Temple's bound for H₄³⁺ as a square

Nuclei 1–4, each of charge 1, are fixed in order around a square of side 4 about the origin of the xy plane, with 1 on the x axis. An electron in ℝ³, at distances r₁, …, r₄ from them, has H = −½Δ − 1/r₁ − 1/r₂ − 1/r₃ − 1/r₄ in atomic units. We enclose its ground energy E from a trial function's mean ⟨H⟩ and variance σ².

Bounds are rounded outwards (lower ones down, upper ones up), and gaps come from the printed numbers. Each basis's ⟨H⟩ and Eckart's numerator are rounded up, and ρ and Eckart's denominator down.

The point group D₄h makes all 4 sites equivalent. The distances, which the sums use unrounded, are
site | to 1 | to 2 | to 3 | to 4 | others' charge/distance, summed | ⟨H⟩ in its 1s orbital
1 | 0 | 4 | 5.66 | 4 | 0.677 | −1.18

The ground state has no node, so the group leaves it unchanged, and all trial functions below are invariant too. If ρ is at most the next level of that symmetry, then ⟨(H−E)(H−ρ)⟩ ≥ 0, so E ≥ ⟨H⟩ − σ²/(ρ − ⟨H⟩) once ⟨H⟩ < ρ. Birman–Schwinger with N Sturmian shells on each of the 4 sites and a bounded tail certifies these floors under the first three such levels:
N | lowest | second | third | time
2 | −2.01 | −1.24 | −1.14 | 30 ms
4 | −1.40 | −0.900 | −0.705 | 20 ms
6 | −1.32 | −0.801 | −0.649 | 30 ms
8 | −1.31 | −0.780 | −0.634 | 40 ms
12 | −1.30 | −0.771 | −0.627 | 0.2 s
20 | −1.291 | −0.7683 | −0.6241 | 7.5 s
So take ρ = −0.769.

As a first trial function u, add up
e^(−0.08rᵢ²) + 10e^(−0.4rᵢ²) + 8e^(−2.5rᵢ²) for i = 1–4.
With T = −½Δ and V = T − H, normalized u has ⟨T⟩ = 0.433, ⟨V⟩ = 1.678, ‖Tu‖² = 0.813, 2⟨Tu,Vu⟩ = 2.662 and ⟨V²⟩ = 3.659. So ⟨H⟩ is in [−1.246, −1.245] and σ² = ‖Hu‖² − ⟨H⟩² ≈ 0.813 − 2.662 + 3.659 − 1.551, from unrounded integrals, is at most 0.260, which gives E ≥ −1.246 − 0.260/0.476 ≥ −1.80.

Now give each site Gaussians with exponents 0.02×2.5ʲ, j = 0–31 for s, 1–10 for p, 1–6 for d and 2–4 for f, and keep their combinations of that symmetry; the interval integrals take 3.8 s. Temple uses the Ritz vector, and Lehmann's bound is Temple's maximized over the basis, which grows in j or in angular momentum, whichever gives the smaller σ². The split is the percentage of σ² within 0.12 of a site, from 0.12 to 1.2, and beyond 1.2 (uncertified).
basis | size | ⟨H⟩ | σ² ≤ | split | Temple | Lehmann | its gap/(−E)
s, j≤3 | 4 | −1.214 | 0.224 | 33/52/15 | −1.72 | −1.53 | 25%
s, j≤6 | 7 | −1.260 | 0.180 | 77/14/9 | −1.63 | −1.48 | 17%
s, j≤10 | 11 | −1.2616 | 0.0506 | 64/6/30 | −1.365 | −1.353 | 7.1%
s, j≤15 | 16 | −1.2616 | 0.0216 | 17/13/70 | −1.306 | −1.302 | 3.1%
sp, j≤15 | 26 | −1.2873 | 0.00593 | 53/4/43 | −1.299 | −1.298 | 0.83%
sp, j≤20 | 31 | −1.28733 | 0.00319 | 11/8/81 | −1.2935 | −1.2916 | 0.33%
spd, j≤20 | 43 | −1.28957 | 0.000714 | 46/8/46 | −1.2910 | −1.2907 | 0.088%
spdf, j≤20 | 49 | −1.289711 | 0.000381 | 85/3/12 | −1.29045 | −1.29034 | 0.049%
spdf, j≤25 | 54 | −1.289711 | 9.64×10⁻⁵ | 39/14/47 | −1.28990 | −1.28985 | 0.011%
spdf, j≤31 | 60 | −1.2897117 | 6.77×10⁻⁵ | 14/20/66 | −1.289842 | −1.289791 | 0.0061%
In the last row Temple's bound is 6.77×10⁻⁵/0.521 ≈ 0.00013 under ⟨H⟩, and beats the Sturmian floor −1.291.

Raising the top exponent from 1.8×10⁶ to 1.8×10⁸ divides σ² by 4.0 and lifts Temple's bound by 0.00055, while the unrounded ⟨H⟩ moves by less than 10⁻⁹. In the row sp, j≤20, Lehmann's vector cuts Temple's error, measured from −1.2897117, 2.0-fold although only 98% of it is the wanted state; 2% is the last row's second Ritz state, at −0.767.

Leaving out some of the 60 functions moves the two unrounded bounds as follows:
left out | ⟨H⟩ rises by | Lehmann falls by
j>10 | 5.9×10⁻⁶ | 0.0048
exponents up to 0.05 | 1.0×10⁻⁵ | 1.4×10⁻⁵
p | 0.0066 | 0.0014
d | 0.0020 | 0.00081
f | 0.00014 | 0.00019

With ρ = −1.24 from N = 2, Temple's last gap would be 0.0014 in place of 0.00013. Ignoring symmetry, ρ couldn't exceed the first excited level, about −1.170 (uncertified), which would widen the gap at least 4.3-fold. Lehmann's method with two levels under ρ = −0.625 gives E ≥ −1.289763. Its floor for the second level of this symmetry is no better than the Sturmian one, which, with the second Ritz value, puts that level in [−0.7683, −0.7672], which is [0.5214, 0.5226] above E. By Eckart's inequality, at most (⟨H⟩ − E)/(ρ − E) ≤ 5.2×10⁻⁵/0.520 ≤ 0.00010 of the last Ritz vector's squared norm lies outside the true state. Altogether −1.289763 ≤ E ≤ −1.2897117.